Raising a lower bound a few operators at a time: 6 electrons in 5 orbitals of hydrazoic acid with its N1–H bond stretched to 1.60 Å

Hydrazoic acid (HN₃, SMILES N=[N+]=[N-], with its heavy atoms numbered from the left), with its N1–H bond stretched from 1.00 to 1.60 Å. It lies in the xy plane. Bond lengths in Å: N1–N2 1.19; N2–N3 1.12. We keep 6 electrons in 5 localized RHF/cc-pVDZ orbitals, and freeze the other 16. Filled in the mean field: 1 = π(N2–N3), 2 = σ(N1–H), 3 = πz(N1–N2). Empty: 4 = π*(N2–N3), 5 = σ*(N1–H).

Let a_p and b_p remove an up and a down electron from orbital p, and E_pq = a_p†a_q + b_p†b_q. Then H = Σ h_pq E_pq + ½ Σ (pq|rs) (E_pq E_rs − δ_qr E_ps) is defined by these rounded integrals, with h_pq = h_qp and (pq|rs) = (qp|rs) = (rs|pq). Any others are set to zero. That can drop small repulsion integrals. With that and the rounding, this H is only a model of the active space. Energies are in millihartree.
h11 = −2495, h22 = −2402, h33 = −2630, h44 = −1956, h55 = −1995, h12 = 208, h14 = −276, h15 = 34, h24 = −45, h25 = −409, h45 = −75
(11|11) = 573, (11|22) = 277, (11|33) = 365, (11|44) = 545, (11|55) = 249, (22|22) = 509, (22|33) = 425, (22|44) = 287, (22|55) = 512, (33|33) = 570, (33|44) = 366, (33|55) = 409, (44|44) = 563, (44|55) = 260, (55|55) = 561
(12|12) = 19, (13|13) = 6, (14|14) = 151, (15|15) = 14, (23|23) = 18, (24|24) = 39, (25|25) = 167, (34|34) = 7, (35|35) = 15, (45|45) = 20
(11|14) = 47, (11|15) = 44, (11|24) = −63, (11|25) = 63, (11|45) = 12, (22|12) = −30, (22|14) = 40, (22|15) = −34, (22|24) = 66, (22|25) = 35, (22|45) = 27, (33|12) = −47, (33|14) = 69, (33|15) = −19, (33|24) = 33, (33|25) = 137, (33|45) = 53, (44|12) = 9, (44|14) = −4, (44|15) = 40, (44|24) = −64, (44|25) = 68, (44|45) = 7, (55|12) = −25, (55|14) = 40, (55|15) = −42, (55|24) = 75, (55|25) = −7, (55|45) = 20
(12|14) = −40, (12|15) = 9, (12|24) = −13, (12|25) = −26, (12|45) = −15, (13|23) = −4, (13|34) = 2, (13|35) = −3, (14|15) = −6, (14|24) = 19, (14|25) = 7, (14|45) = 28, (15|24) = −20, (15|45) = −5, (23|34) = 2, (23|35) = 15, (24|25) = 4, (24|45) = 12, (25|45) = 46, (34|35) = 2

E₀ is the lowest energy of this finite-basis H for N↑ = 3 up and N↓ = 3 down electrons. Write u_p = a_p†a_p and d_p = b_p†b_p for the occupations. ⟨H⟩ is linear in the moments, the expectation values of normal-ordered products, which make up the reduced density matrices (RDMs). As H is real, we can take the state to be real, so that a product and its adjoint have the same moment. We also average every state over exchanging up and down, so that ⟨d1⟩ = ⟨u1⟩ and so on. Minimizing ⟨H⟩ over all values of the moments that meet a chosen set of necessary conditions is a semidefinite program, and gives a lower bound (the variational 2-RDM method, or bootstrap).

The N-representability conditions that we impose are:
- Sum rules: ⟨(N↑ − 3)X⟩ = ⟨(N↓ − 3)X⟩ = 0, where X is 1, a_p†a_q or b_p†b_q.
- Box bounds: a product of occupations has a moment between 0 and 1, and any other moment is within ±0.5.
- ⟨A†A⟩ ≥ 0 for each single operator A that is a product of one or two creators or annihilators.
- The square O†O has ⟨O†O⟩ ≥ 0 for every real combination O of the operators in a chosen basis, so that their moment matrix ⟨A†B⟩ is positive semidefinite. It has a block for each way of changing N↑ and N↓, up to exchanging them: a†a (with b†b and 1), a†b, aa, ba, a†a†, a†b†, a and a†. Complete blocks give the P (pair), Q (hole pair) and G (particle–hole) conditions.

This H is small enough to diagonalize, so we do that first. To make a trial state, we take the main kets of the exact lowest state, and optimize and round their amplitudes. This trial state, which we don't normalize, gives an upper bound. In its kets, pq creates the singlet pair a_p†b_q† + a_q†b_p†, and pp creates a_p†b_p†.
ψ = 200|11 22 33⟩ − 48|11 33 55⟩ − 30|22 33 44⟩ + 10|15 24 33⟩ + 7|12 33 44⟩ + 7|33 44 55⟩ − 5|11 25 33⟩ − 5|11 33 44⟩ + 5|11 33 45⟩ + 4|12 33 55⟩ + 4|14 25 33⟩ + 4|22 33 45⟩ + 3|11 24 33⟩ − 2|24 33 55⟩
Its energy is U ≈ −9287.975, and its correlation energy, counted from its first ket, is 68. The orbitals hold 1.95, 1.88, 2.00, 0.06 and 0.12 electrons, each rounded separately. By the gap we mean U minus the lower bound, and by a gain or loss a rise or fall of the lower bound. We also solve with complete blocks beforehand, and use that bound and E₀ to judge our progress and decide when to stop.

We start from the 109 operators that come nearest to annihilating ψ, and add 4 by a quick search that, after each solve, takes the candidate with the highest estimated gain per operator. That gives this basis:
Block a†a: all but the constant, u1, u2, u3, a4†a3, a5†a1, a5†a2, a5†a3, d1, d2, d3, b4†b1, b4†b2, b4†b3, b5†b1, b5†b2 and b5†b3
Block a†b: all but a4†b1, a4†b2, a4†b3, a5†b1, a5†b2 and a5†b3
Block aa: all but a2a1, a3a1 and a3a2
Block ba: all but b1a1, b2a1, b3a1, b1a2, b2a2, b3a2, b1a3, b2a3 and b3a3
Block a†a†: all but a4†a5†
Block a†b†: all but a4†b5† and a5†b4†
Block a: a4, a5
Block a†: a1†, a2†, a3†
The bound is then −9336.6.

At each step we look for single operators or small groups that would rule out the current minimizer, and shortlist them, mainly by cheap estimates that use ψ. We try each candidate by solving again, and keep the one that raises the bound most per operator. Those that we show or work through are picked afterwards: the winner, and a sample that favours large gains and violations. Choices are made before rounding, and ties or very near ties are broken arbitrarily. Gains, losses and computed bounds follow from the rounded gaps, so a very small gain or loss shows as zero. Moments, matrix entries, weights and other diagnostics are each rounded from unrounded values, so they can disagree in the last digits, or show as zero when small. Numbers are computed in floating point unless they are called proved. Proved bounds are rounded outwards, and the windows between them come from the printed numbers, as do percentages. By the minimizer we mean the optimal moments, taken near their analytic centre if they aren't unique.

The dual solution is a certificate: it writes ⟨H⟩ as the bound plus nonnegative terms, such as weighted squares. A term's slack is its value in ψ, so the slacks add up to the gap and show where the bound, or ψ, falls short. In a tight certificate, an operator's square can therefore have a large weight only if the operator nearly annihilates ψ. A certificate's split into squares isn't unique, so squares that we quote in different places can come from different splits. If a square averages to −v at the minimizer, forcing it up to zero should raise the bound by about kv²/2, where k is its stiffness. A new operator often gains more than that, since it allows other squares too. One extra solve gives the stiffness of every square: 1/k = gᵀ(∇²Φ)⁻¹g, where g is the gradient of that average with respect to the independent moments, and Φ = −μ Σ log det is the interior-point solver's barrier, summed over the blocks and scalar inequalities, at the central path's point with μ = gap/200.

Step 1. The gap is 48.6. We try 25 candidates, and show 9.
Terms with most slack, taking at most one from each block: the square of b1†b5 + 0.8 a1†a5 + 0.68 d4 + 0.62 u4 + … with weight 103 has 18; the square of a2†b2† + 0.88 a1†b1† + 0.37 a5†b5† + 0.26 a3†b3† + … with weight 242 has 7; 8.0(0.5 + ⟨a3†b3†b5a4⟩) has 4.0.
(a) The minimizer has ⟨a3†b3†b5a4⟩ = −0.5 (0.00 in ψ; coefficient 8 in ⟨H⟩, counting every term with this moment), ⟨u3d3⟩ = 0.99, ⟨u4d5⟩ = 0.06 and ⟨a4†b5†b4a5⟩ = 0.02. For O = b5a4 + b4a5 + 0.8 b3a3,
⟨O†O⟩ = 2⟨u4d5⟩ + 0.64⟨u3d3⟩ + 2⟨a4†b5†b4a5⟩ + 3.2⟨a3†b3†b5a4⟩ = 0.12 + 0.63 + 0.04 − 1.60 = −0.81, against 0.66 in ψ.
Adding b3a3 would give the enlarged matrix the lowest eigenvalue −0.31, whose eigenvector's square has stiffness 190, which suggests a gain of 9.1. It gains 3.3.
(b) The minimizer has ⟨a2†b2†b5a5⟩ = −0.27 (−0.22 in ψ; coefficient 334 in ⟨H⟩), ⟨u5d5⟩ = 0.033 (0.055 in ψ) and ⟨u2d2⟩ = 0.90. For O = b5a5 + 0.3 b2a2,
⟨O†O⟩ = ⟨u5d5⟩ + 0.09⟨u2d2⟩ + 0.6⟨a2†b2†b5a5⟩ = 0.033 + 0.081 − 0.162 = −0.048, against 0.0044 in ψ.
Adding b2a2 would give eigenvalue −0.056 and stiffness 5600, so we expect 8.8. It gains 12.5.
(c) The minimizer has ⟨u3⟩ = 0.99, ⟨u4⟩ = 0.07 and ⟨u5⟩ = 0.10. For O = a3†b3† + 0.4 a5†b4†,
⟨O†O⟩ = [1 − 2⟨u3⟩ + ⟨u3d3⟩] + 0.16[1 − ⟨u4⟩ − ⟨u5⟩ + ⟨u4d5⟩] + 0.8⟨a3†b3†b5a4⟩ = 0.01 + 0.14 − 0.40 = −0.25, against 0.15 in ψ.
Adding a5†b4† would give eigenvalue −0.25 and stiffness 510, so we expect 16. It gains 10.1.
Gains from other candidates: a5†a3 → 3.8; a5†b3 → 3.8; b1a1 → 4.8; b2a1 → 1.6; a4†a5† → 1.1; a4†b5† → 10.1.
We keep b2a2, which takes a pair from σ(N1–H). To see why b5a5 and b2a2 go together, note that b5a5|11 33 55⟩ = b2a2|11 22 33⟩. These kets have amplitudes −48 and 200 in ψ, so they cancel in b5a5 + 0.24 b2a2. Its square averages to 0.0010 in ψ, against 0.055 for b5a5 alone. The new certificate has b2a2 in the square of b5a5 + 0.27 b2a2 − 0.11 b5a2 − 0.11 b2a5 + …, with weight 341, and its cross terms with b2a2 supply 181 of the coefficient 334 of ⟨a2†b2†b5a5⟩ in ⟨H⟩.

Step 2. The gap is 36.1. We try 25 candidates, and show 13.
(a) The minimizer has ⟨a3†b3†b5a4⟩ = −0.5 (0.00 in ψ; coefficient 8 in ⟨H⟩), ⟨u3⟩ = 0.99, ⟨u4⟩ = 0.06, ⟨u5⟩ = 0.10, ⟨u3d3⟩ = 0.99 and ⟨u4d5⟩ = 0.04. For O = a3†b3† + 0.5 a4†b5†,
⟨O†O⟩ = [1 − 2⟨u3⟩ + ⟨u3d3⟩] + 0.25[1 − ⟨u4⟩ − ⟨u5⟩ + ⟨u4d5⟩] + ⟨a3†b3†b5a4⟩ = 0.01 + 0.22 − 0.50 = −0.27, against 0.23 in ψ.
Adding a4†b5† would give eigenvalue −0.24 and stiffness 670, so we expect 19. It gains 8.1.
(b) For O = a3†b3† + 0.5 a5†b4†,
⟨O†O⟩ = [1 − 2⟨u3⟩ + ⟨u3d3⟩] + 0.25[1 − ⟨u4⟩ − ⟨u5⟩ + ⟨u4d5⟩] + ⟨a3†b3†b5a4⟩ = 0.01 + 0.22 − 0.50 = −0.27, against 0.23 in ψ.
Adding a5†b4† would give eigenvalue −0.24 and stiffness 670, so we expect 19. It gains 8.1.
Gains from other candidates: a4†a3 → 3.4; a5†a3 → 3.9; b4†b2 → 6.6; b4†b3 → 3.4; b5†b1 → 3.0; b5†b2 → 6.9; b5†b3 → 3.9; a5†b3 → 3.8; b1a1 → 6.5; b2a1 → 2.1; b3a3 → 4.1.
We keep a4†b5†, which puts a pair into π*(N2–N3) and σ*(N1–H). The new certificate has a4†b5† in the square of a2†b1† − 0.87 a2†b5† − 0.63 a4†b1† − 0.19 a3†b3† − 0.17 a4†b5† + …, with weight 127, and its cross terms with a4†b5† supply all of the coefficient 8 of ⟨a3†b3†b5a4⟩ in ⟨H⟩.

Step 3. The gap is 27.99. We try 26 candidates.
Slack in each block or other part of the certificate, leaving out any that rounds to zero: a†a 15.2, a†b 2.2, ba 3.0, a†a† 1.3, a†b† 6.3.
Terms with most slack: the square of a1†a5 − 0.68 b1†b4 − 0.57 b2†b4 + 0.5 b1†b5 + … with weight 113 has 9; the square of a1†b1† + 0.33 a2†b2† + 0.33 a3†b3† + 0.23 a4†b4† + … with weight 309 has 3.0; the square of b4a4 − 0.43 b4a1 − 0.43 b1a4 − 0.38 b4a2 + … with weight 84 has 2.4.
The off-diagonal moments that lower the minimizer's energy most, relative to ψ, are ⟨a1†b1†b4a4⟩ = −0.19 (−0.14 in ψ; coefficient 302 in ⟨H⟩), ⟨a1†a2†a5a4⟩ = −0.15 (−0.03 in ψ; coefficient 108 in ⟨H⟩) and ⟨a1†a4⟩ = 0.006 (0.000 in ψ; coefficient −1104 in ⟨H⟩).
As a check, we then solve for each operator not yet in block a†a, with these gains: the constant → 0.08; u1 → 0.33; u2 → 0.05; u3 → 0.08; a4†a3 → 0.02; a5†a1 → 2.37; a5†a2 → 1.10; a5†a3 → 0.01; d1 → 0.33; d2 → 0.05; d3 → 0.08; b4†b1 → 1.08; b4†b2 → 4.62; b4†b3 → 0.02; b5†b1 → 2.50; b5†b2 → 7.63; b5†b3 → 0.01.
And for each not yet in block a†b: a4†b1 → 0.29; a4†b2 → 0.02; a4†b3 → 0.03; a5†b1 → 0.02; a5†b2 → 0.11; a5†b3 → 0.00.
And for each not yet in block aa: a2a1 → 0.03; a3a1 → 0.00; a3a2 → 0.00.
And for each not yet in block ba: b1a1 → 7.32; b2a1 → 0.32; b3a1 → 0.00; b1a2 → 0.32; b3a2 → 0.00; b1a3 → 0.00; b2a3 → 0.00; b3a3 → 0.53.
And for each not yet in block a†a†: a4†a5† → 0.04.
The same check in block a†b† gives only gains that round to zero.
The best of these is also the best of our candidates. We keep b5†b2, which moves an electron from σ(N1–H) to σ*(N1–H). Note that a2†a5|11 33 55⟩ = b5†b2|11 22 33⟩. These kets have amplitudes −48 and 200 in ψ, so they cancel in a2†a5 + 0.24 b5†b2. Its square averages to 0.0030 in ψ, against 0.056 for a2†a5 alone. The new certificate has b5†b2 in the square of b1†b4 + 0.32 a2†a5 + 0.22 a4†a1 + 0.12 b5†b2 + …, with weight 287, and its cross terms with b5†b2 supply 69 of the coefficient 108 of ⟨a1†a2†a5a4⟩ in ⟨H⟩.

Step 4. The gap is 20.36. We try 30 candidates, and show 10.
Slack by part: a†a 7.1, a†b 2.8, ba 3.2, a†a† 1.5, a†b† 5.8.
Terms with most slack: the square of b1†b5 − 0.64 b2†b4 + 0.51 u4 + 0.4 d4 + … with weight 97 has 5; the square of a1†b1† + 0.37 a2†b2† + 0.32 a3†b3† + 0.24 a4†b4† + … with weight 275 has 2.8; the square of b4a4 − 0.48 b4a1 − 0.48 b1a4 + 0.38 b5a5 + … with weight 94 has 2.7.
Off the diagonal, the energy is lowered most by ⟨a1†b1†b4a4⟩ = −0.20 (−0.14 in ψ; coefficient 302 in ⟨H⟩), ⟨a1†a4⟩ = 0.008 (0.000 in ψ; coefficient −1104 in ⟨H⟩), ⟨a1†b2†b4a5⟩ = 0.12 (0.05 in ψ; coefficient −80 in ⟨H⟩) and ⟨d1a1†a5⟩ = −0.028 (0.002 in ψ; coefficient 176 in ⟨H⟩).
The minimizer has ⟨a3†b3†b5a5⟩ = −0.065 (0.00 in ψ; coefficient 30 in ⟨H⟩), ⟨a4†b4†b5a5⟩ = 0.0027 (0.007 in ψ; coefficient 40 in ⟨H⟩), ⟨u2d2⟩ = 0.899, ⟨u3d3⟩ = 0.99, ⟨u4d4⟩ = 0.0120, ⟨u5d5⟩ = 0.0612, ⟨a2†b2†b3a3⟩ = 0.017, ⟨a2†b2†b4a4⟩ = −0.0299, ⟨a2†b2†b5a5⟩ = −0.2270 and ⟨a3†b3†b4a4⟩ = −0.024. For O = b5a5 + 0.5 b4a4 + 0.27 b2a2 + 0.1 b3a3,
⟨O†O⟩ = ⟨u5d5⟩ + 0.25⟨u4d4⟩ + 0.0729⟨u2d2⟩ + 0.01⟨u3d3⟩ + ⟨a4†b4†b5a5⟩ + 0.54⟨a2†b2†b5a5⟩ + 0.2⟨a3†b3†b5a5⟩ + 0.27⟨a2†b2†b4a4⟩ + 0.1⟨a3†b3†b4a4⟩ + 0.054⟨a2†b2†b3a3⟩ = 0.1396 (diagonal) − 0.1424 (cross terms) = −0.0028, against 0.019 in ψ.
Adding b3a3 would give eigenvalue −0.0045 and stiffness 30000, so we expect 0.30. It gains 0.58.
Other candidates:
add | lowest eigenvector of the enlarged matrix | eigenvalue −v | eigenvector's square in ψ | k | kv²/2 | gain
u1 | 0.6 b1†b5 − 0.4 b2†b4 + 0.3 u4 + 0.06 u1 + … | −0.0027 | 0.024 | 63000 | 0.23 | 0.41
u1, u2, d2 | 0.5 u1 + 0.4 u4 + 0.4 d4 − 0.3 d5 + … | −0.037 | 0.0069 | 5600 | 3.8 | 8.76
u1, d2 | 0.4 u4 + 0.4 u1 − 0.4 d2 + 0.4 d4 + … | −0.033 | 0.0079 | 6900 | 3.8 | 8.49
u2, d1 | 0.4 d4 + 0.4 d1 − 0.4 u2 + 0.4 u4 + … | −0.033 | 0.0076 | 6900 | 3.8 | 8.48
d1 | 0.6 b1†b5 − 0.4 b2†b4 + 0.3 u4 + 0.06 d1 + … | −0.0029 | 0.024 | 62000 | 0.26 | 0.46
d1, d2 | 0.4 u4 + 0.4 d1 − 0.4 d2 + 0.4 d4 + … | −0.032 | 0.0090 | 9300 | 4.8 | 8.43
a4†b1, a5†b2 | 0.7 a1†b4 − 0.6 a2†b5 + 0.2 a5†b2 − 0.2 a4†b1 + … | −0.035 | 0.013 | 1700 | 1.0 | 1.68
b1a1 | 0.9 b4a4 + 0.2 b1a1 − 0.2 b4a2 − 0.2 b2a4 + … | −0.036 | 0.0064 | 13000 | 8.4 | 8.30
a5†b4† | 0.5 a1†b2† + 0.5 a2†b1† − 0.4 a2†b5† − 0.09 a5†b4† + … | −0.0027 | 0.0043 | 13000 | 0.05 | 0.08
We keep b1a1, which takes a pair from π(N2–N3). Note that b4a4|22 33 44⟩ = b1a1|11 22 33⟩. These kets have amplitudes −30 and 200 in ψ, so they cancel in b4a4 + 0.15 b1a1. Its square averages to 0.0029 in ψ, against 0.024 for b4a4 alone. The new certificate has b1a1 in the square of b4a4 − 0.28 b4a2 − 0.28 b2a4 + 0.17 b1a1 + …, with weight 307, and its cross terms with b1a1 supply 106 of the coefficient 302 of ⟨a1†b1†b4a4⟩ in ⟨H⟩.

Step 5. The gap is 12.06. We try 28 candidates, and show 11.
(a) The minimizer has ⟨a1†b2†b4a5⟩ = 0.12 (0.05 in ψ; coefficient −80 in ⟨H⟩). For A = b2†b4, B = a2†a4 and C = a5†a1,
⟨A†A⟩ = ⟨u4⟩ − ⟨u2u4⟩ = 0.0172
⟨A†B⟩ = ⟨a2†b4†b2a4⟩ = 0.0013, ⟨B†B⟩ = ⟨u4⟩ − ⟨u2u4⟩ = 0.017
⟨A†C⟩ = ⟨a1†b2†b4a5⟩ = 0.1191, ⟨B†C⟩ = −⟨a1†a2†a5a4⟩ = 0.056, ⟨C†C⟩ = ⟨u1⟩ − ⟨u1u5⟩ = 0.900
So O = A + 0.4B − 0.16C has ⟨O†O⟩ = −0.0013, against 0.015 in ψ.
Adding a5†a1 would give eigenvalue −0.010 and stiffness 8100, so we expect 0.41. It gains 0.84.
(b) The minimizer has ⟨a1†b2†b4a5⟩ = 0.119 (0.05 in ψ; coefficient −80 in ⟨H⟩), ⟨a1†b1†b4a4⟩ = −0.1609 (−0.144 in ψ; coefficient 302 in ⟨H⟩), ⟨d4a4†a5⟩ = −0.0015 (−0.006 in ψ; coefficient 28 in ⟨H⟩), ⟨u1d1⟩ = 0.942, ⟨u1d2⟩ = 0.91, ⟨u4d4⟩ = 0.0303, ⟨u4d5⟩ = 0.0252, ⟨d1a1†a2⟩ = −0.009, ⟨a1†b2†b4a4⟩ = −0.0441 and ⟨a1†b1†b5a4⟩ = 0.0079. For O = b4a4 − 0.5 b4a5 + 0.2 b1a1 + 0.11 b2a1,
⟨O†O⟩ = ⟨u4d4⟩ + 0.25⟨u4d5⟩ + 0.04⟨u1d1⟩ + 0.0121⟨u1d2⟩ − ⟨d4a4†a5⟩ + 0.4⟨a1†b1†b4a4⟩ + 0.22⟨a1†b2†b4a4⟩ − 0.2⟨a1†b1†b5a4⟩ − 0.11⟨a1†b2†b4a5⟩ + 0.044⟨d1a1†a2⟩ = 0.0853 (diagonal) − 0.0876 (cross terms) = −0.0023, against 0.0074 in ψ.
Adding b2a1 would give eigenvalue −0.0066 and stiffness 28000, so we expect 0.61. It gains 1.53.
Gains from other candidates: u1 and d2 → 2.58; a5†a1 and b5†b1 → 1.80; d3 → 0.11; b4†b1 → 0.29; a4†b1 and a5†b2 → 0.97; a5†b2 → 0.12; a5†b3 → 0.05; b1a2 → 1.53; a5†b4† → 0.08.
We keep b2a1, which takes a pair from π(N2–N3) and σ(N1–H).

Step 6. The gap is 10.53. We try 27 candidates, and show 9.
(a) The minimizer has ⟨a1†b2†b4a5⟩ = 0.12 (0.05 in ψ; coefficient −80 in ⟨H⟩). For A = a1†b4, B = a2†b5, C = a4†b1 and D = a5†b2,
⟨A†A⟩ = ⟨u4⟩ − ⟨u1d4⟩ = 0.036
⟨A†B⟩ = −⟨a1†b5†b4a2⟩ = −0.013, ⟨B†B⟩ = ⟨u5⟩ − ⟨u2d5⟩ = 0.063
⟨A†C⟩ = −⟨a1†b1†b4a4⟩ = 0.16, ⟨B†C⟩ = −⟨a1†b2†b4a5⟩ = −0.12, ⟨C†C⟩ = ⟨u1⟩ − ⟨u1d4⟩ = 0.96
⟨A†D⟩ = −⟨a1†b2†b4a5⟩ = −0.12, ⟨B†D⟩ = −⟨a2†b2†b5a5⟩ = 0.22, ⟨C†D⟩ = −⟨a1†b5†b4a2⟩ = −0.01, ⟨D†D⟩ = ⟨u2⟩ − ⟨u2d5⟩ = 0.92
So O = A − B − 0.3C + 0.3D has ⟨O†O⟩ = −0.076, against 0.018 in ψ.
Adding a4†b1 and a5†b2 would give eigenvalue −0.038 and stiffness 1600, so we expect 1.2. They gain 1.45, and separately they gain 0.10 and 0.24.
(b) The minimizer has ⟨a1†b2†b4a5⟩ = 0.12 (0.05 in ψ; coefficient −80 in ⟨H⟩). For A = b2†b4, B = a2†a4 and C = a5†a1,
⟨A†A⟩ = ⟨u4⟩ − ⟨u2u4⟩ = 0.0181
⟨A†B⟩ = ⟨a2†b4†b2a4⟩ = 0.0002, ⟨B†B⟩ = ⟨u4⟩ − ⟨u2u4⟩ = 0.0181
⟨A†C⟩ = ⟨a1†b2†b4a5⟩ = 0.1195, ⟨B†C⟩ = −⟨a1†a2†a5a4⟩ = 0.060, ⟨C†C⟩ = ⟨u1⟩ − ⟨u1u5⟩ = 0.910
So O = A + 0.5B − 0.16C has ⟨O†O⟩ = −0.0017, against 0.015 in ψ.
Adding a5†a1 would give eigenvalue −0.0080 and stiffness 9400, so we expect 0.30. It gains 0.62.
Gains from other candidates: u2 → 0.19; u3 → 0.22; a5†a1 and b5†b1 → 1.43; b4†b1 → 0.18; b4†b2 → 0.68; b3a3 → 0.52; a5†b4† → 0.05.
We keep a4†b1 and a5†b2. Note that a1†b4|22 33 44⟩ = −a4†b1|11 22 33⟩. These kets have amplitudes −30 and 200 in ψ, so they cancel in a1†b4 − 0.15 a4†b1. Its square averages to 0.0040 in ψ, against 0.025 for a1†b4 alone. The new certificate has a4†b1 in the square of a1†b4 − 0.82 a2†b5 + 0.55 a1†b2 − 0.2 a4†b1 + …, with weight 48, and its cross terms with a4†b1 supply −15 of the coefficient −80 of ⟨a1†b2†b4a5⟩ in ⟨H⟩.

Step 7. The gap is 9.08. We try 29 candidates, and show 9.
Slack by part: a†a 2.4, a†b 0.8, ba 2.0, a†a† 1.3, a†b† 2.6.
Off the diagonal, the energy is lowered most by ⟨a1†a2†a5a4⟩ = −0.07 (−0.03 in ψ; coefficient 108 in ⟨H⟩), ⟨a1†a2⟩ = −0.018 (−0.013 in ψ; coefficient 832 in ⟨H⟩), ⟨a1†b2†b4a5⟩ = 0.08 (0.05 in ψ; coefficient −80 in ⟨H⟩) and ⟨d1a1†a5⟩ = −0.014 (0.002 in ψ; coefficient 176 in ⟨H⟩).
add | eigenvector | −v | in ψ | k | kv²/2 | gain
u2 | 0.7 a2†a5 + 0.5 b1†b4 + 0.3 a1†a4 + 0.03 u2 + … | −0.00077 | 0.0043 | 130000 | 0.04 | 0.12
u2, d1 | 0.5 d1 − 0.5 u2 − 0.4 u5 + 0.4 d4 + … | −0.015 | 0.0018 | 5000 | 0.56 | 3.02
a4†a3 | 0.6 b3†b4 − 0.5 b3†b1 − 0.5 b3†b2 + 0.03 a4†a3 + … | −0.00047 | 0.0012 | 24000 | <0.01 | 0.03
a5†a1 | 0.7 b2†b4 + 0.6 a2†a4 + 0.2 a2†a5 − 0.1 a5†a1 + … | −0.0081 | 0.0080 | 8300 | 0.27 | 0.53
b4†b2 | 0.7 a1†a5 + 0.6 b1†b5 − 0.2 b2†b4 − 0.1 b4†b2 + … | −0.010 | 0.0091 | 9000 | 0.45 | 0.51
a4†b2, a5†b1 | 0.7 a1†b4 − 0.6 a2†b5 + 0.2 a1†b2 + 0.2 a5†b2 + … | −0.0025 | 0.0047 | 27000 | 0.08 | 0.20
a5†b3 | 0.8 a3†b5 − 0.5 a3†b2 − 0.1 a2†b3 − 0.04 a5†b3 + … | −0.00082 | 0.0023 | 47000 | 0.02 | 0.04
b3a3 | 0.8 b5a5 + 0.4 b4a4 + 0.3 b5a4 + 0.06 b3a3 + … | −0.0033 | 0.0042 | 34000 | 0.19 | 0.55
a5†b4† | 0.4 a1†b1† + 0.4 a2†b2† − 0.4 a3†b3† − 0.07 a5†b4† + … | −0.0020 | 0.0012 | 46000 | 0.09 | 0.19
We keep u2 and d1. Note that u2|11 22 33⟩ = d1|11 22 33⟩. So this ket of ψ is annihilated by u2 − d1. Its square averages to 0.078 in ψ, against 0.94 for u2 alone. The new certificate has d1 in the square of d1 − u2 + 0.99 d4 − 0.96 u5 + …, with weight 221.

Step 8. The gap is 6.06. We try 27 candidates, and show 6.
Slack by part: a†a 1.9, a†b 0.7, ba 1.5, a†a† 0.5, a†b† 1.5.
Terms with most slack: the square of b4a4 − 0.47 b4a2 − 0.4 b4a1 − 0.39 b4a5 + … with weight 175 has 1.0; the square of d1 − u2 − 0.97 u5 + 0.73 d4 + … with weight 151 has 0.9.
Off the diagonal, the energy is lowered most by ⟨a1†b1†b4a4⟩ = −0.157 (−0.144 in ψ; coefficient 302 in ⟨H⟩), ⟨a2†b2†b4a4⟩ = −0.051 (−0.023 in ψ; coefficient 78 in ⟨H⟩), ⟨a1†a2⟩ = −0.0148 (−0.0128 in ψ; coefficient 832 in ⟨H⟩) and ⟨a1†a2†a5a4⟩ = −0.041 (−0.028 in ψ; coefficient 108 in ⟨H⟩).
add | eigenvector | −v | in ψ | k | kv²/2 | gain
a5†a1 | 0.7 b2†b4 − 0.4 b1†b5 + 0.4 b1†b4 − 0.07 a5†a1 + … | −0.0030 | 0.0032 | 38000 | 0.17 | 0.52
a5†a1, b5†b1 | 0.8 b2†b4 + 0.4 a2†a4 − 0.3 b1†b5 + 0.2 b1†b4 + … | −0.0054 | 0.0030 | 20000 | 0.29 | 0.75
a5†a2 | 0.7 b1†b4 + 0.7 b2†b5 + 0.1 a5†a2 + 0.1 a4†a1 + … | −0.0025 | 0.00076 | 15000 | 0.05 | 0.08
b4†b2 | 0.6 b1†b5 + 0.6 a1†a5 − 0.3 b2†b4 − 0.08 b4†b2 + … | −0.0032 | 0.0028 | 17000 | 0.09 | 0.28
b1a2 | 0.7 b4a4 + 0.4 b5a5 − 0.3 b5a4 + 0.06 b1a2 + … | −0.0020 | 0.0011 | 82000 | 0.16 | 0.34
a5†b4† | 0.5 a2†b2† + 0.5 a1†b1† + 0.3 a1†b2† − 0.06 a5†b4† + … | −0.0020 | 0.0010 | 59000 | 0.12 | 0.18
We keep a5†a1, which moves an electron from π(N2–N3) to σ*(N1–H).

Step 9. The gap is 5.54. We try 24 candidates, and show 7.
add | eigenvector | −v | in ψ | k | kv²/2 | gain
a5†a2 | 0.7 b2†b5 + 0.7 b1†b4 + 0.2 a5†a2 + 0.1 b1†b5 + … | −0.0030 | 0.0012 | 15000 | 0.07 | 0.12
a5†a2, b4†b2, b5†b1 | 0.5 a2†a4 + 0.5 b2†b4 − 0.4 b1†b5 − 0.4 a1†a5 + … | −0.0065 | 0.0026 | 12000 | 0.25 | 0.75
b4†b2 | 0.5 b1†b5 + 0.5 a1†a5 − 0.4 b2†b4 − 0.07 b4†b2 + … | −0.0027 | 0.0031 | 20000 | 0.07 | 0.27
b4†b2, b5†b1 | 0.5 b2†b4 + 0.5 a2†a4 − 0.4 a1†a5 − 0.4 b1†b5 + … | −0.0056 | 0.0026 | 16000 | 0.25 | 0.59
a5†b1 | 0.7 a2†b5 − 0.7 a1†b4 − 0.2 a5†b2 − 0.03 a5†b1 + … | −0.00070 | 0.0018 | 180000 | 0.04 | 0.12
b1a2 | 0.7 b4a4 + 0.4 b5a5 − 0.2 b5a4 + 0.05 b1a2 + … | −0.0016 | 0.00079 | 140000 | 0.18 | 0.24
a5†b4† | 0.6 a2†b2† + 0.4 a1†b1† − 0.3 a2†b5† − 0.05 a5†b4† + … | −0.0016 | 0.00086 | 90000 | 0.12 | 0.15
We keep b4†b2 and b5†b1.

Step 10. The gap is 4.95. We try 22 candidates, and show 10.
add | eigenvector | −v | in ψ | k | kv²/2 | gain
1 | 0.4 b1†b4 + 0.4 a2†a5 − 0.4 d1 + 0.5 + … | −0.00070 | 0.00088 | 640000 | 0.16 | 0.37
u3 | 0.5 b1†b4 + 0.4 a2†a5 − 0.4 d1 + 0.3 u3 + … | −0.0012 | 0.0010 | 240000 | 0.17 | 0.53
a5†a2 | 0.7 b2†b5 + 0.6 b1†b4 + 0.2 a2†a5 + 0.2 a5†a2 + … | −0.0027 | 0.0011 | 15000 | 0.05 | 0.16
a5†a3 | 0.7 b3†b4 − 0.5 b3†b2 − 0.4 b3†b1 + 0.014 a5†a3 + … | −0.00014 | 0.00055 | 70000 | <0.01 | 0.01
b4†b1 | 0.7 a1†a4 + 0.7 a2†a5 + 0.2 b5†b2 + 0.1 b4†b1 + … | −0.0024 | 0.0010 | 14000 | 0.04 | 0.04
b5†b3 | 0.7 a3†a4 − 0.5 a3†a2 − 0.4 a3†a1 + 0.014 b5†b3 + … | −0.00014 | 0.00055 | 70000 | <0.01 | 0.01
a4†b2 | 0.8 a1†b4 − 0.5 a2†b5 + 0.2 a5†b2 − 0.04 a4†b2 + … | −0.0013 | 0.0017 | 120000 | 0.10 | 0.19
a4†b2, a5†b1 | 0.8 a1†b4 − 0.6 a2†b5 + 0.2 a5†b2 − 0.2 a4†b1 + … | −0.0020 | 0.00090 | 120000 | 0.24 | 0.34
b1a2 | 0.8 b4a4 + 0.4 b5a5 − 0.2 b5a2 + 0.05 b1a2 + … | −0.0014 | 0.00054 | 240000 | 0.24 | 0.27
a5†b4† | 0.6 a2†b2† + 0.4 a1†b1† − 0.3 a2†b5† − 0.05 a5†b4† + … | −0.0013 | 0.00075 | 140000 | 0.12 | 0.16
We keep u3, which counts the up electrons in πz(N1–N2). The new certificate has u3 in the square of b1†b4 − 0.8 d4 − 0.74 d1 + 0.33 u3 + …, with weight 348.

Step 11. The gap is 4.42. We try 21 candidates, and show 6.
Off the diagonal, the energy is lowered most by ⟨a1†b1†b4a4⟩ = −0.153 (−0.144 in ψ; coefficient 302 in ⟨H⟩), ⟨a2†b2†b4a4⟩ = −0.051 (−0.023 in ψ; coefficient 78 in ⟨H⟩), ⟨u3a1†a4⟩ = −0.006 (0.000 in ψ; coefficient 268 in ⟨H⟩) and ⟨d3a1†a4⟩ = −0.006 (0.000 in ψ; coefficient 276 in ⟨H⟩).
add | eigenvector | −v | in ψ | k | kv²/2 | gain
a5†a2 | 0.7 b2†b5 + 0.5 b1†b4 + 0.4 a2†a5 + 0.2 a5†a2 + … | −0.0014 | 0.00086 | 22000 | 0.02 | 0.18
a5†a2, b4†b1 | 0.5 b2†b5 + 0.5 a2†a5 + 0.4 a1†a4 + 0.4 b1†b4 + … | −0.0020 | 0.0010 | 9800 | 0.02 | 0.22
a4†b2 | 0.8 a1†b4 − 0.5 a2†b5 + 0.2 a5†b2 − 0.04 a4†b2 + … | −0.0011 | 0.0014 | 200000 | 0.12 | 0.21
a4†b2, a5†b1 | 0.8 a1†b4 − 0.6 a2†b5 + 0.2 a5†b2 − 0.2 a4†b1 + … | −0.0018 | 0.00070 | 150000 | 0.24 | 0.39
b3a3 | 0.8 b5a5 + 0.5 b4a4 + 0.2 b5a4 + 0.04 b3a3 + … | −0.0013 | 0.0022 | 140000 | 0.12 | 0.18
a5†b4† | 0.7 a2†b2† − 0.4 a3†b3† + 0.3 a1†b1† − 0.05 a5†b4† + … | −0.0014 | 0.00082 | 120000 | 0.12 | 0.15
We keep a4†b2, which moves an electron from σ(N1–H) to π*(N2–N3) and flips its spin.

Step 12. The gap is 4.21. We try 17 candidates, and show 8.
Slack by part: a†a 1.58, a†b 0.70, ba 0.65, a†a† 0.06, a†b† 1.22.
add | eigenvector | −v | in ψ | k | kv²/2 | gain
u1 | 0.6 u1 − 0.5 d5 − 0.3 d1 + 0.3 d4 + … | −0.0010 | 0.00081 | 13000 | 0.01 | 0.05
a4†a3 | 0.7 b3†b2 − 0.5 b3†b4 − 0.4 a3†a2 − 0.01 a4†a3 + … | −0.000066 | 0.0010 | 25000 | <0.01 | 0.00
a5†a2 | 0.7 b2†b5 + 0.6 b1†b4 + 0.2 a2†a5 + 0.2 a5†a2 + … | −0.0022 | 0.00088 | 16000 | 0.04 | 0.19
b4†b1 | 0.7 a1†a4 + 0.6 a2†a5 + 0.2 u3 + 0.1 b4†b1 + … | −0.0020 | 0.00085 | 15000 | 0.03 | 0.06
a5†b1 | 0.7 a2†b5 − 0.7 a1†b4 − 0.2 a5†b2 − 0.03 a5†b1 + … | −0.00076 | 0.00065 | 450000 | 0.13 | 0.18
a5†b3 | 0.8 a3†b5 − 0.6 a3†b2 − 0.09 a2†b3 − 0.024 a5†b3 + … | −0.00027 | 0.0011 | 140000 | 0.01 | 0.03
b1a2 | 0.8 b4a4 + 0.5 b5a5 − 0.2 b5a2 + 0.04 b1a2 + … | −0.00091 | 0.0010 | 360000 | 0.15 | 0.13
a5†b4† | 0.6 a2†b2† − 0.4 a3†b3† − 0.3 a2†b5† − 0.04 a5†b4† + … | −0.0010 | 0.00067 | 190000 | 0.10 | 0.12
We keep a5†a2, which moves an electron from σ(N1–H) to σ*(N1–H).

With 15 operators added, the bound is −9292.00 and the gap is 4.02. We stop here, because little is left to gain in this way.

To judge what completing one block would gain, we can add up kv²/2 over the negative eigenvectors that it would have at the last minimizer:
block | lowest eigenvalue | Σ kv²/2 | gain
a†a | −0.0011 | 0.01 | 0.07
a†b | −0.00067 | 0.12 | 0.19
aa | 0.0008 | 0 | 0.00
ba | −0.0018 | 0.29 | 0.27
a†a† | 0 | 0 | 0.00
a†b† | −0.0011 | 0.11 | 0.10
Completing every block, which gives all of P, Q and G, would leave a gap of 3.40. Adding the T1 and T2 conditions as well, ⟨O†O + OO†⟩ ≥ 0 for every cubic O, would leave 0.453.

The sum-of-squares certificate for the conditions that we chose, rounded to rational numbers and verified in exact arithmetic, proves E₀ ≥ −9292.00. These are some of its main squares:
weight | operator | slack
383 | b1†b4 − 0.44 d4 − 0.43 d1 + 0.26 u3 + … | 0.41
381 | a1†b4 − 0.16 a4†b1 + 0.12 a2†b2 + 0.1 a1†b1 + … | 0.29
254 | d1 − 0.97 u5 + 0.92 d4 − 0.9 u2 + … | 0.62
210 | b2†b5 + 0.56 a2†a5 + 0.3 u3 − 0.27 u2 + … | 0.23
170 | a2†b5 − 0.32 a2†b2 + 0.23 a4†b4 − 0.23 a5†b2 + … | 0.25
98 | a2†a5 + 0.23 b5†b2 + 0.21 u3 − 0.19 u2 + … | 0.08
Since b1†b4 puts an electron into the nearly full π(N2–N3), it nearly annihilates ψ, and its square averages to only 0.024 there.

With the trial state, we have proved −9292.00 ≤ E₀ ≤ −9287.97, a window of 4.03, or 5.9% of ψ's correlation energy. Our earlier diagonalization gave E₀ ≈ −9288.43, so the lower bound is off by 3.57 and the upper by 0.46.